Kerr modes with pair creation on an open chain of five sites

The a are boson annihilation operators, with no limit on the numbers n = a†a. Enclose the lowest eigenvalue E₀ of
  (a) H = −8a₃†a₃ + a₁†²a₁² + a₂†²a₂² + 2a₃†²a₃² + a₄†²a₄² + a₅†²a₅² − (a₁a₂ + 8a₁² + 2a₂a₃ + 6a₂² + 2a₃a₄ + 12a₃² + a₄a₅ + 6a₄² + 8a₅² + h.c.)
  (b) H = −4a₁†a₁ + 4a₂†a₂ + 4a₄†a₄ − 4a₅†a₅ + 3a₁†²a₁² + 3a₂†²a₂² + 2a₃†²a₃² + 3a₄†²a₄² + 3a₅†²a₅² − (4a₁a₂ + 12a₁² + 4a₂a₃ + 12a₂² + 4a₃a₄ + 12a₃² + 4a₄a₅ + 12a₄² + 12a₅² + h.c.)
  (c) H = a₁†a₁ + a₂†a₂ + a₄†a₄ + a₅†a₅ + a₁†²a₁² + a₂†²a₂² + 3a₃†²a₃² + a₄†²a₄² + a₅†²a₅² − (6a₁a₂ + 4a₁² + 4a₂a₃ + 4a₂² + 4a₃a₄ + 6a₄a₅ + 4a₄² + 4a₅² + h.c.)

Bounds are rounded outwards (lower ones down, upper ones up). Percentages come from the rounded numbers as printed.

(a) With |A|² = A†A, put each term that changes the n's into a square:
  |a₁ − a₂†|² = 1 + a₁†a₁ + a₂†a₂ − (a₁a₂ + h.c.)
  2|a₂ − a₃†|² = 2 + 2a₂†a₂ + 2a₃†a₃ − (2a₂a₃ + h.c.)
  2|a₃ − a₄†|² = 2 + 2a₃†a₃ + 2a₄†a₄ − (2a₃a₄ + h.c.)
  |a₄ − a₅†|² = 1 + a₄†a₄ + a₅†a₅ − (a₄a₅ + h.c.)
  (8/9)|−9 + a₁²|² = 72 + (8/9)a₁†²a₁² − (8a₁² + h.c.)
  (3/4)|−8 + a₂²|² = 48 + (3/4)a₂†²a₂² − (6a₂² + h.c.)
  (4/3)|−9 + a₃²|² = 108 + (4/3)a₃†²a₃² − (12a₃² + h.c.)
  (3/4)|−8 + a₄²|² = 48 + (3/4)a₄†²a₄² − (6a₄² + h.c.)
  (8/9)|−9 + a₅²|² = 72 + (8/9)a₅†²a₅² − (8a₅² + h.c.)
Since a†²a² = n(n − 1), what is left is −354 and a function of each whole number n:
  (1/9)n₁(n₁ − 1) − n₁ ≥ −25/9, at n₁ = 5
  (1/4)n₂(n₂ − 1) − 3n₂ ≥ −21/2, at n₂ = 6
  (2/3)n₃(n₃ − 1) − 12n₃ ≥ −60, at n₃ = 9
  (1/4)n₄(n₄ − 1) − 3n₄ ≥ −21/2, at n₄ = 6
  (1/9)n₅(n₅ − 1) − n₅ ≥ −25/9, at n₅ = 5
The squares are nonnegative, so adding all this gives E₀ ≥ −3965/9 ≥ −440.5556.

For an upper bound, take coherent states with α = (3, 3, 3, 3, 3), which replace each a and a† by its α. Then ⟨H⟩ = −8·9 + 81 + 81 + 2·81 + 81 + 81 − 2·9 − 16·9 − 4·9 − 12·9 − 4·9 − 24·9 − 2·9 − 12·9 − 16·9 = −414.

Hence −440.5556 ≤ E₀ ≤ −414, a gap of 6.4% of the trial energy's depth below the vacuum (at 0).

(b) Take
  4|a₁ − a₂†|² = 4 + 4a₁†a₁ + 4a₂†a₂ − (4a₁a₂ + h.c.)
  (1/3)|4a₂ − 3a₃†|² = 3 + (16/3)a₂†a₂ + 3a₃†a₃ − (4a₂a₃ + h.c.)
  4|a₃ − a₄†|² = 4 + 4a₃†a₃ + 4a₄†a₄ − (4a₃a₄ + h.c.)
  (1/3)|4a₄ − 3a₅†|² = 3 + (16/3)a₄†a₄ + 3a₅†a₅ − (4a₄a₅ + h.c.)
  (12/5)|−5 + a₁²|² = 60 + (12/5)a₁†²a₁² − (12a₁² + h.c.)
  (12/5)|−5 + a₂²|² = 60 + (12/5)a₂†²a₂² − (12a₂² + h.c.)
  (3/2)|−8 + a₃²|² = 96 + (3/2)a₃†²a₃² − (12a₃² + h.c.)
  (12/5)|−5 + a₄²|² = 60 + (12/5)a₄†²a₄² − (12a₄² + h.c.)
  (12/5)|−5 + a₅²|² = 60 + (12/5)a₅†²a₅² − (12a₅² + h.c.)
What is left is −350 and
  (3/5)n₁(n₁ − 1) − 8n₁ ≥ −154/5, at n₁ = 7
  (3/5)n₂(n₂ − 1) − (16/3)n₂ ≥ −44/3, at n₂ = 5
  (1/2)n₃(n₃ − 1) − 7n₃ ≥ −28, at n₃ = 7
  (3/5)n₄(n₄ − 1) − (16/3)n₄ ≥ −44/3, at n₄ = 5
  (3/5)n₅(n₅ − 1) − 7n₅ ≥ −24, at n₅ = 6
So E₀ ≥ −6932/15 ≥ −462.1334.

For an upper bound, take coherent states with α = (2.4, 2.2, 2.8, 2.2, 2.4). Then ⟨H⟩ = −4·5.76 + 4·4.84 + 4·4.84 − 4·5.76 + 3·33.1776 + 3·23.4256 + 2·61.4656 + 3·23.4256 + 3·33.1776 − 8·5.28 − 24·5.76 − 8·6.16 − 24·4.84 − 8·6.16 − 24·7.84 − 8·5.28 − 24·4.84 − 24·5.76 = −424.8096.

Hence −462.1334 ≤ E₀ ≤ −424.8096, a gap of 8.8% of the trial energy's depth below the vacuum (at 0).

(c) Take
  6|a₁ − a₂†|² = 6 + 6a₁†a₁ + 6a₂†a₂ − (6a₁a₂ + h.c.)
  (2/3)|2a₂ − 3a₃†|² = 6 + (8/3)a₂†a₂ + 6a₃†a₃ − (4a₂a₃ + h.c.)
  2|2a₃ − a₄†|² = 2 + 8a₃†a₃ + 2a₄†a₄ − (4a₃a₄ + h.c.)
  6|a₄ − a₅†|² = 6 + 6a₄†a₄ + 6a₅†a₅ − (6a₄a₅ + h.c.)
  (4/7)|−7 + a₁²|² = 28 + (4/7)a₁†²a₁² − (4a₁² + h.c.)
  (1/2)|−8 + a₂²|² = 32 + (1/2)a₂†²a₂² − (4a₂² + h.c.)
  (1/2)|−8 + a₄²|² = 32 + (1/2)a₄†²a₄² − (4a₄² + h.c.)
  (4/7)|−7 + a₅²|² = 28 + (4/7)a₅†²a₅² − (4a₅² + h.c.)
What is left is −140 and
  (3/7)n₁(n₁ − 1) − 5n₁ ≥ −120/7, at n₁ = 6
  (1/2)n₂(n₂ − 1) − (23/3)n₂ ≥ −100/3, at n₂ = 8
  3n₃(n₃ − 1) − 14n₃ ≥ −24, at n₃ = 3
  (1/2)n₄(n₄ − 1) − 7n₄ ≥ −28, at n₄ = 7
  (3/7)n₅(n₅ − 1) − 5n₅ ≥ −120/7, at n₅ = 6
So E₀ ≥ −5452/21 ≥ −259.6191.

For an upper bound, take coherent states with α = (2.6, 2.8, 1.6, 2.8, 2.6). Then ⟨H⟩ = 6.76 + 7.84 + 7.84 + 6.76 + 45.6976 + 61.4656 + 3·6.5536 + 61.4656 + 45.6976 − 12·7.28 − 8·6.76 − 8·4.48 − 8·7.84 − 8·4.48 − 12·7.28 − 8·7.84 − 8·6.76 = −216.8128.

Hence −259.6191 ≤ E₀ ≤ −216.8128, a gap of 20% of the trial energy's depth below the vacuum (at 0).